A wire network of five cells at flux 1/8 per square

1 1 2 · ·
3 1 4 4 5

Equal digits mark the unit squares of one cell, and thin wires follow the cells' outlines. With f = 1/8 flux quanta per square, bound the lowest eigenvalue λ of (−i d/ds − a)², where a is the vector potential along a wire and junctions are Kirchhoff. In a superconductor, λ sets the Little–Parks shift of Tc.

Bounds are rounded outwards (lower ones down, upper ones up). Percentages come from the printed bounds.

From the picture's lower left corner, the junctions are at A(2, 2), B(0, 1), C(2, 1), D(3, 1), E(4, 1), F(1, 0), G(2, 0), H(4, 0). A ring of length P whose flux is δ from an integer costs at least (2πδ/P)². Share out each wire's kinetic energy among rings:

cells enclosed | wires | P | flux | level | share | share×level ≥
2 | AC AD CD | 4 | 1/8 | π²/256 | 1/5 | 0.0077
3 | BF BF′ | 4 | 1/8 | π²/256 | 4/5 | 0.0308
4 | CD CG DE EH GH | 6 | 1/4 | π²/144 | 1/10 | 0.0068
5 | EH EH′ | 4 | 1/8 | π²/256 | 7/10 | 0.0269
1, 2 | AB AD BF CD CG FG | 10 | 1/2 | π²/100 | 1/5 | 0.0197
1, 3 | AB AC BF′ CG FG | 8 | 1/2 | π²/64 | 1/5 | 0.0308
2, 4 | AC AD CG DE EH GH | 8 | 3/8 | 9π²/1024 | 1/5 | 0.0173
4, 5 | CD CG DE EH′ GH | 8 | 3/8 | 9π²/1024 | 1/5 | 0.0173
2, 4, 5 | AC AD CG DE EH′ GH | 10 | 1/2 | π²/100 | 1/10 | 0.0098

No wire's shares may exceed 1 in all, and each wire collects share×level from every ring through it. The phase θ is for later.

wire | cells beside it | ℓ | θ = 2πf∫x dy | share used | cost per probability
AB | 1 | 3 | 0 | 2/5 | 0.0197 + 0.0308 = 0.0505
AC | 1, 2 | 1 | −π/2 | 7/10 | 0.0077 + 0.0308 + 0.0173 + 0.0098 = 0.0656
AD | 2 | 2 | −3π/4 | 7/10 | 0.0077 + 0.0197 + 0.0173 + 0.0098 = 0.0545
BF | 1, 3 | 2 | −π/4 | 1 | 0.0308 + 0.0197 = 0.0505
BF′ | 3 | 2 | 0 | 1 | 0.0308 + 0.0308 = 0.0616
CD | 2, 4 | 1 | 0 | 7/10 | 0.0077 + 0.0068 + 0.0197 + 0.0173 = 0.0515
CG | 1, 4 | 1 | −π/2 | 1 | 0.0068 + 0.0197 + 0.0308 + 0.0173 + 0.0173 + 0.0098 = 0.1017
DE | 4 | 1 | 0 | 3/5 | 0.0068 + 0.0173 + 0.0173 + 0.0098 = 0.0512
EH | 4, 5 | 1 | −π | 1 | 0.0068 + 0.0269 + 0.0173 = 0.0510
EH′ | 5 | 3 | −5π/4 | 1 | 0.0269 + 0.0173 + 0.0098 = 0.0540
FG | 1 | 1 | 0 | 2/5 | 0.0197 + 0.0308 = 0.0505
GH | 4 | 2 | 0 | 3/5 | 0.0068 + 0.0173 + 0.0173 + 0.0098 = 0.0512

The cheapest wire bounds the whole, so λ ≥ 0.0505, set by AB, BF and FG. From above, London's trial state has constant modulus. If its phase winds (1, 0, 0, 0, 0) times around the cells, its loop currents 2πj obey Kirchhoff's equations, with lengths as resistances and winding − flux as the source:

8j₁ − j₂ − 2j₃ − j₄ = 1 − 3/8
−j₁ + 4j₂ − j₄ = −1/8
−2j₁ + 4j₃ = −1/8
−j₁ − j₂ + 6j₄ − j₅ = −1/4
−j₄ + 4j₅ = −1/8

Thus j ≈ (0.07118, −0.02362, 0.00434, −0.04064, −0.04141), and Σj×(right side) ≈ 0.06223. Times 4π², over the total length 20, this gives λ ≤ 0.1229. The windings (0, 0, 0, 0, 0) give the next-lowest value, 0.1472.

Solving on each wire gives an exact count. The levels below k² number Σ⌊kℓ/π⌋ plus the negative pivots of the Hermitian matrix with diagonal Σ cot kℓ and off-diagonals −Σexp(iθ)/sin kℓ.

Here every kℓ is below π, so only the pivots count.

k | pivots, A to H | count
0.3277 | 4.91, 2.97, 6.66, 4.18, 4.24, 2.10, 2.13, 0.00087 | 0
0.3278 | 4.91, 2.97, 6.66, 4.18, 4.24, 2.10, 2.13, −0.0015 | 1

The count gives 0.107387 ≤ λ ≤ 0.107453. The rings reach 47% of that upper bound, and London's exceeds it by 14%.

The three methods at this and other fields:

flux f | rings' bound, best shares | λ | London's bound | windings
1/12 | 0.0348 | 0.0632 to 0.0633 | 0.0654 | (0, 0, 0, 0, 0)
1/8 | 0.0527 | 0.107387 to 0.107453 | 0.123 | (1, 0, 0, 0, 0)
1/6 | 0.0617 | 0.117 to 0.118 | 0.128 | (1, 0, 0, 0, 0)
1/4 | 0.0578 | 0.130 to 0.131 | 0.150 | (1, 0, 0, 1, 0)
1/3 | 0.0548 | 0.174 to 0.175 | 0.189 | (1, 0, 0, 1, 0)
5/12 | 0.0555 | 0.265 to 0.266 | 0.314 | (2, 0, 0, 1, 0)
1/2 | 0.111 | 0.278 to 0.279 | 0.375 | (2, 0, 0, 1, 1)